Lattice gas on the trillium lattice, with a hard core, V₂, V₃ and V₄

The infinite trillium lattice has sites (2,1,−1), (0,0,0), (−1,2,1), (1,−1,2), repeated with periods (4,0,0), (0,4,0) and (0,0,4), with metric R² = x² + y² + z². Each site has an occupation n = 0 or 1, and H = Σ V nᵢnⱼ, counting each pair once, with couplings labelled by symmetry class. No two particles may form a pair of class 1.

class | R² | example | pairs per site
1 | 6 | (2,1,−1) to (0,0,0) | 3
2 | 14 | (0,0,0) to (3,2,1) | 6
3 | 16 | (0,0,0) to (4,0,0) | 3
4 | 22 | (0,0,0) to (−3,3,2) | 3

Bound the least energy per site E₀ at each density θ from 0 to close packing, for (V₂, V₃, V₄) = (4, −2, 1), (6, 5, 5) and (5, 1, 2).

With spatial averages θ = ⟨n⟩ and P = ⟨nᵢnⱼ⟩, the energy per site is E = 6V₂P₂ + 3V₃P₃ + 3V₄P₄. An inequality that holds in every state of a small cluster can be averaged over all the cluster's symmetry images. That makes it a linear constraint on these moments in any configuration, periodic or not. Below, a, b, c, … are the values on a cluster's sites, in order, and brackets give the classes of their pairs. Coexisting domains of two structures attain the chord between their points (θ, E). Kanamori's method proves a chord to be E₀ by writing E minus the chord as a sum of nonnegative terms.

For (4, −2, 1), E = 24P₂ − 6P₃ + 3P₄. A search of periodic cells suggests these structures, with moments (θ, P₂, P₃, P₄):
I: the empty lattice; (0, 0, 0, 0); E = 0
II: particles only where x ≡ 2 mod 4 (4-site cell, space group R32); (1/4, 0, 1/4, 0); E = −3/2
III: particles only where z ≡ 0 mod 3 (12-site cell, space group P4₁2₁2); (1/3, 1/9, 2/9, 2/9); E = 2

On the triangle a (0,0,0), b (4,0,0), c (3,2,1) [bc excluded; ac in class 2; ab in 3], the integer N = b+c−a has ⟨N⟩ = θ and ⟨N²⟩ = 3θ − 2P₂ − 2P₃, so N(N−1) ≥ 0 gives L₁ = θ − P₂ − P₃ ≥ 0.
Chord I–II is exact, as E + 6θ = 6L₁ + 30P₂ + 3P₄ ≥ 0.
On the tetrahedron a (−2,1,−1), b (0,0,0), c (−1,2,1), d (1,−1,2) [ab, ac, bc, bd excluded; cd in 2; ad in 4], N = a+b+c+d has ⟨N⟩ = 4θ and ⟨N²⟩ = 4θ + 2P₂ + 2P₄, so (N−1)(N−2) ≥ 0 gives L₂ = 1 − 4θ + P₂ + P₄ ≥ 0.
On the tetrahedron a (0,0,0), b (3,2,1), c (1,3,2), d (2,1,3) [bc, bd, cd excluded; ab, ac, ad in 2], N = a+b+c+d has ⟨N⟩ = 4θ and ⟨N²⟩ = 4θ + 6P₂, so (N−1)(N−2) ≥ 0 gives L₃ = 1 − 4θ + 3P₂ ≥ 0.
Chord II–III is exact, as E − (42θ − 12) = 6L₁ + 3L₂ + 9L₃ ≥ 0.
On (−2,1,−1), (0,0,0), (−1,2,1) [all pairs excluded], only one particle fits, so L₄ = 1 − 3θ ≥ 0.
Also 1/3 − θ = (1/3)L₄, so III is close-packed.

So at chemical potential μ the ground state has θ = 1/4 for −6 < μ < 42. A linear program at fixed θ also bounds E₀, starting from the range that the one-site moment leaves each term alone (Fréchet's inequalities). The table gives its bound at the θ of II and III as larger clusters are admitted, and the worst gap there, relative to |E| = 2 of III.

θ | 1/4 | 1/3 | gap
each term alone (Fréchet) | −3/2 | −2 | 200%
plus L on ≤ 3 sites | −3/2 | −2 | 200%
plus L on ≤ 4 sites | −3/2 | 2 | 0

For (6, 5, 5), E = 36P₂ + 15P₃ + 15P₄. The candidates are:
I: θ = 0, E = 0
IV: particles only where x − y + z ≡ 2 mod 8 (8-site cell, space group R32); (1/8, 0, 0, 0); E = 0
V: particles only where 2x − y + z ≡ 1 mod 6 (12-site cell, space group C2); (1/6, 1/36, 0, 0); E = 1
VI: particles only where z ≡ 0 mod 5 (20-site cell, space group P4₃2₁2); (1/5, 0, 2/15, 0); E = 2
II: θ = 1/4, E = 15/4
III: θ = 1/3, E = 32/3

Chord I–IV is exact, as E = 36P₂ + 15P₃ + 15P₄ ≥ 0.
On a (1,−1,−2), b (2,1,−1), c (0,0,0), d (4,0,0), e (0,4,0), f (−1,2,1), g (3,2,1), k (1,−1,2), l (1,3,2), m (2,1,3), add these lines, whose means follow the arrows:
  −(b + c + d + f + g + k + l + m) → −8θ
  ad + bf + bk + bl + cg + cl + cm + dk + dm + fk + fm + gk → 12P₂
  ak + bm + cd + fg + kl → 5P₃
  ag + dl + em → 3P₄
  df − ae → 0, in a further class 5, with R² = 30
Over 79 allowed states the least sum is −1, so L₅ = 1 − 8θ + 12P₂ + 5P₃ + 3P₄ ≥ 0.
Chord IV–V is exact, as E − (24θ − 3) = 3L₅ + 6P₄ ≥ 0.
On a (1,−1,−2), b (−2,1,−1), c (2,1,−1), d (0,0,0), e (−1,−2,1), f (−1,2,1), g (1,−1,2) [ac, ad, bd, bf, cd, de, df, dg, eg excluded; ab, ae, be, cf, cg, fg in 2; ag, bc, ef in 3; af, bg, ce in 4], N = a+b+c+d+e+f+g has ⟨N⟩ = 7θ and ⟨N²⟩ = 7θ + 12P₂ + 6P₃ + 6P₄, so (N−1)(N−2) ≥ 0 gives L₆ = 1 − 7θ + 6P₂ + 3P₃ + 3P₄ ≥ 0.
On a (1,−1,−2), b (1,3,−2), c (−2,1,−1), d (2,1,−1), e (0,0,0), f (4,0,0), g (0,4,0), k (−1,−2,1), l (3,−2,1), m (−1,2,1), o (3,2,1), p (1,−1,2), r (1,3,2), s (−2,1,3), t (2,1,3), u (0,0,4), add:
  a + c + k − (b + l + s) − 2(d + e + f + g + m + p + u) − 3(o + r + t) → −23θ
  2(dr + eo + er + et + ft + go + mt + op + ru) + be + bm + bo + dg + dl + dm + dp + el + es + fp + lt + mp + mu + ps + rs → 33P₂
  2(dt + mo + pr) + br + ef + eg + eu + lo + st → 12P₃
  3(fr + gt + ou) + bf + gs + lu → 12P₄
  bt + du + fm + gp + lr + os − (ag + at + co + cu + fk + kr) → 0, in class 5
  fg + fu + gu − (ar + ct + ko) → 0, in a further class 6, with R² = 32
Over 1,078 allowed states the least sum is −3, so L₇ = 3 − 23θ + 33P₂ + 12P₃ + 12P₄ ≥ 0.
Chord V–VI is not proved: E − (30θ − 93/23) = (15/23)L₅ + (42/23)L₆ + (12/23)L₇ + (30/23)P₄ ≥ 0 falls 1/23 short, at moments (4/23, 1/69, 1/23, 0) for which no structure was found.
Chord VI–II is exact, as E − (35θ − 5) = 5L₆ + 6P₂ ≥ 0.
On a (1,−1,−2), b (2,1,−1), c (0,0,0), d (4,0,0), e (3,2,1) [ab, ac, bc, bd, be, de excluded; ad, ce in 2; cd in 3; ae in 4], N = a+b+c+d+e has ⟨N⟩ = 5θ and ⟨N²⟩ = 5θ + 4P₂ + 2P₃ + 2P₄, so (N−1)(N−2) ≥ 0 gives L₈ = 1 − 5θ + 2P₂ + P₃ + P₄ ≥ 0.
Chord II–III is exact, as E − (83θ − 17) = 2L₃ + 15L₈ ≥ 0.
So θ = 1/8 for 0 < μ < 24 and θ = 1/4 for 35 < μ < 83. This leaves out the structures next to an unproved chord. At θ = 1/3 the linear program's bound, with Fréchet's inequalities always kept, drops from 32/3 to 10 without L₃ and 22/3 without L₈. No other single L matters there.

For (5, 1, 2), E = 30P₂ + 3P₃ + 6P₄. The candidates are:
I: θ = 0, E = 0
IV: θ = 1/8, E = 0
VI: θ = 1/5, E = 2/5
II: θ = 1/4, E = 3/4
III: θ = 1/3, E = 16/3

Chord I–IV is exact, as E = 30P₂ + 3P₃ + 6P₄ ≥ 0.
On a cluster of 20 sites, optimized weights (not listed), checked on all 5,176 allowed states, give L₉ = 34 − 266θ + 438P₂ + 150P₃ + 93P₄ ≥ 0.
Chord IV–VI is not proved: E − ((16/3)θ − 88/129) = (1/129)L₇ + (5/258)L₉ + (914/43)P₂ + (353/86)P₄ ≥ 0 falls 2/129 short, at moments (7/43, 0, 8/129, 0) for which no structure was found.
Chord VI–II is exact, as E − (7θ − 1) = L₆ + 24P₂ + 3P₄ ≥ 0.
Chord II–III is exact, as E − (55θ − 13) = 3L₁ + 7L₃ + 6L₈ ≥ 0.
So θ = 1/4 for 7 < μ < 55. This leaves out the structures next to an unproved chord. At θ = 1/3 the linear program's bound drops from 16/3 to 3 without L₃ and 14/3 without L₈. No other single L matters there.

The searches whose results were kept took 2 s.